Cutting a C₁₂H₁₂ non-Kekulé diradical with one pentagon into fragments: lower bounds in the Hubbard model

The molecule is C₁₂H₁₂, with the SMILES [CH2]C(=CC=C)C1=C([CH2])C=CC1=C. Its 12 carbons, numbered in that order, have one π orbital each, and the 12 bonds are 1–2–3–4–5, 6–7–8, 9–10–11–12, 2–6, 6–11 and 7–9. The Hamiltonian is H = −t Σ hᵢⱼ + U Σ nᵢ↑nᵢ↓, where hᵢⱼ = Σσ (c†ᵢσ cⱼσ + h.c.) hops along a bond. Here t = 1 and U = 12, so energies are in units of t.

We bound E₀, the lowest energy of this finite lattice model with 12 π electrons, using interacting pieces of at most six atoms.

Bounds are rounded outwards (lower ones down, upper ones up, after a tiny safety margin that can shift even round values). Gaps and percentages come from the printed numbers.

From above, the best determinant found, with Sᶻ = 1, gives −1.823 and a Lanczos vector of spin 1 over 853,776 determinants gives E₀ ≤ −2.579, with a hopping energy of −5.03. For a lower bound, put xᵢ = nᵢ − 1 and qᵢ = xᵢ²/2. Since Σxᵢ = 0, the on-site terms equal 12Σqᵢ, and any multiple μΣxᵢ can be subtracted. If H is cut into pieces, E₀ is at least the sum of their lowest eigenvalues, each taken over all electron numbers N and spins S (Anderson's bound).

Start with the connected triples. Each term is shared equally among those of the 16 pieces that contain it. Here μ = 0. Like pieces share a row.

piece | how many | N, S | energy ≥
−(1/2)h₁₂ − (1/3)h₂₃ + 6q₁ + 2q₂ + 3q₃ | 3 | 3, 1/2 | −0.3041
−(1/2)h₁₂ − (1/4)h₂₆ + 6q₁ + 2q₂ + (4/3)q₆ | 3 | 3, 1/2 | −0.2876
−(1/3)h₂₃ − (1/2)h₃₄ + 2q₂ + 3q₃ + 6q₄ | 1 | 3, 1/2 | −0.2851
−(1/3)h₂₃ − (1/4)h₂₆ + 2q₂ + 3q₃ + (4/3)q₆ | 3 | 3, 1/2 | −0.2293
−(1/4)(h₂₆ + h₆₇) + 2(q₂ + q₇) + (4/3)q₆ | 3 | 3, 1/2 | −0.2065
−(1/2)h₃₄ − h₄₅ + 3q₃ + 6q₄ + 12q₅ | 1 | 3, 1/2 | −0.5005
−(1/3)h₇₉ − (1/2)h₉,₁₀ + 2q₇ + 3(q₉ + q₁₀) | 2 | 3, 1/2 | −0.3664

So E₀ ≥ −3×0.3041 − 3×0.2876 − 0.2851 − 3×0.2293 − 3×0.2065 − 0.5005 − 2×0.3664 = −4.6009. The pieces' ground states disagree: ⟨h₃₄⟩ is 0.40 in {3, 4, 5} but 0.67 in {2, 3, 4} (the symmetry-averaged trial state has 0.40), and ⟨q₉⟩ is 0.018 in {7, 8, 9} but 0.052 in {7, 9, 10} (the trial state has 0.017). Moving a little of a term to the piece where it contributes the higher energy raises the sum.

The next table tunes the shares, then adds a free-electron piece that spans the whole graph (its minimum is −Σ|one-electron levels|), and then lets overlapping pieces trade terms Sᵢ·Sⱼ, xᵢxⱼ and longer hops that cancel in the sum. Each entry has its own tuned μ. A piece that lies inside a larger one is dropped. A linking piece is a bond that those rings miss, with its neighbours if that makes at most six.

pieces | how many | atoms in each | equal | tuned | free piece | trades | gap/hopping energy | seconds
bonds | 12 | 2 | −7.642 | −7.267 | −7.266 | −7.266 | 93% | 1.7
stars (an atom and its neighbours) | 8 | 3–4 | −4.040 | −3.020 | −3.020 | −2.963 | 7.6% | 5.3
connected triples | 16 | 3 | −4.601 | −3.810 | −3.810 | −3.706 | 22% | 6.1
pentagons with linking pieces | 6 | 4–6 | −3.833 | −2.845 | −2.845 | −2.715 | 2.7% | 19
connected sets of four | 24 | 4 | −4.549 | −2.948 | −2.948 | −2.777 | 3.9% | 29
bonds with all their neighbours | 8 | 4–6 | −3.854 | −2.803 | −2.803 | −2.678 | 2.0% | 30

For the bonds with all their neighbours, the three steps remove 82%, 0% and 10% of the equal shares' gap.

Here is a whole certificate on the bonds with all their neighbours, with the shares from the column “tuned” rounded. Here μ = 0. Copies are images under the symmetry (7↔11, 8↔12, 9↔10). A piece's slack is its mean in the symmetry-averaged trial state less its bound.

piece | copies | N, S | energy ≥ | slack
−0.55h₁₂ − 0.5h₂₃ − 0.3h₂₆ − 0.2h₃₄ + 6.55q₁ + 6.2q₂ + 5.5q₃ + 0.1q₄ − 0.05q₆ | 1 | 4, 0 or 6, 0 | −0.368 | 0.033
−0.45h₁₂ − 0.3h₂₃ − 0.5h₂₆ − 0.2(h₆₇ + h₆,₁₁) + 5.45(q₁ + q₆) + 5.75q₂ + 0.2q₃ + 0.1(q₇ + q₁₁) | 1 | 6, 0 | −0.379 | 0.053
−0.2h₂₃ − 0.8h₃₄ − h₄₅ − 0.05q₂ + 6.3q₃ + 11.9q₄ + 12q₅ | 1 | 4, 0 | −0.494 | 0.021
−0.1(h₂₆ + h₆,₁₁ + h₇₉) − 0.25h₆₇ − 0.2h₇₈ + 0.05(q₂ + q₁₁) + 3.35q₆ + 2.5q₇ + 2.8q₈ | 2 | 6, 0 | −0.154 | 0.027
−0.45h₆₇ − 0.8h₇₈ − 0.9h₇₉ − 0.5h₉,₁₀ − 0.05q₆ + 9.35q₇ + 9.2q₈ + 11.55q₉ + 0.4q₁₀ | 2 | 5, 1/2 | −0.636 | 0.040
0.05(q₉ + q₁₀) | 1 | 2, 0 or 2, 1 | −0.001 | 0.003

So E₀ ≥ −0.368 − 0.379 − 0.494 − 2×0.154 − 2×0.636 − 0.001 = −2.822. The slacks of all copies add up to 0.244, which is this certificate's gap up to rounding, and 33% of that lies in the piece on {6, 7, 8, 9, 10} and its image. The best entry in the table of all the cuts gives −2.678 ≤ E₀ ≤ −2.579.